Building the Kantorovich potential of three electrons on 6 sites of a triangular lattice

A finite lattice model has three electrons, at most one per site. Along two unit vectors at 60°, the sites are A (1,0), B (2,0), C (0,1), D (1,1), E (1,2), F (2,2):

   A B
  C D
     E F

The Coulomb pair energy 36/r is rounded to w = 36, 21, 18, 14 at squared distances r² = 1, 3, 4, 7. The mean occupations are ρ = A 0.2, B 0.6, C 0.6, D 0.4, E 0.6, F 0.6. A plan is a mixture of configurations (lists of occupied sites) with these means, and V is the least mean repulsion of any plan. No quantum state with these occupations has less.

The pair energies are
   B  C  D  E  F
A 36 36 36 18 14
B    21 36 21 18
C       36 21 14
D          36 21
E             36

Given any potential u on the sites, call a configuration's repulsion minus its sum of u its net energy. If c is the lowest of the 20 net energies, averaging gives V ≥ c + Σ u_i ρ_i. Start from the Hartree potential Σ_{j≠i} w_ij ρ_j, rounded: u = A 77, B 58, C 55, D 85, E 65, F 52. The lowest is ADF, with c = 71 − 77 − 85 − 52 = −143, so V ≥ −143 + 187.4 = 44.4.

If every lowest configuration has at most k electrons in a set S, but ρ(S) > k, raising u on S by δ gains δ(ρ(S) − k), until a fuller configuration ties. Each step scans many sets for an S with a large gain. It lists the configurations that are lowest, then one that ties with them soonest and its present net energy.
1. S = BCEF has ρ = 2.4 but gets 1 from ADF. BCE has 3 there, at 63 − 58 − 55 − 65 = −115, so δ = 28/2 = 14. Now u = (77, 72, 69, 85, 79, 66), c = −157, V ≥ 64.
2. S = BDEF has ρ = 2.2 but gets 2 from ADF, BCE. BDF has 3 there, at 75 − 72 − 85 − 66 = −148, so δ = 9. Now u = (77, 81, 69, 94, 88, 75), c = −175, V ≥ 65.8.
3. S = CDEF has ρ = 2.2 but gets 2 from ADF, BCE, BDF. CDF has 3 there, at 71 − 69 − 94 − 75 = −167, so δ = 8. Now u = (77, 81, 77, 102, 96, 83), c = −191, V ≥ 67.4.
4. S = EF has ρ = 1.2 but gets 1 from ADF, BCE, BDF, CDF. AEF has 2 there, at 68 − 77 − 96 − 83 = −188, so δ = 3. Now u = (77, 81, 77, 102, 99, 86), c = −194, V ≥ 68.

The lowest configurations can now be mixed into ρ, and such a plan attains the bound:
probability | configuration | repulsion | sum of u
0.4 | BCE | 21 + 21 + 21 = 63 | 257
0.2 | AEF | 18 + 14 + 36 = 68 | 262
0.2 | BDF | 36 + 18 + 21 = 75 | 269
0.2 | CDF | 36 + 14 + 21 = 71 | 265
Hence V = 0.4·63 + 0.2·68 + 0.2·75 + 0.2·71 = 68, which is 25.48 below the mean field, Σ_{i<j} w_ij ρ_i ρ_j = 93.48. Relative to that 25.48, the gap was 93% initially, 16% after step 1, 8.6% after step 2 and 2.4% after step 3.

An error in the potential leaves the bound valid, at this price:
change | a lowest configuration | change in c | change in Σ u_i ρ_i | loss
u_B + 5 | BCE | −5 | 3 | 2
u_B − 5 | ADF | 0 | −3 | 3
u_C + 5 | BCE | −5 | 3 | 2
u_C − 5 | ADF | 0 | −3 | 3
u_E + 5 | AEF | −5 | 3 | 2
u_E − 5 | ADF | 0 | −3 | 3
u_F + 5 | ADF | −5 | 3 | 2
u_F − 5 | BCE | 0 | −3 | 3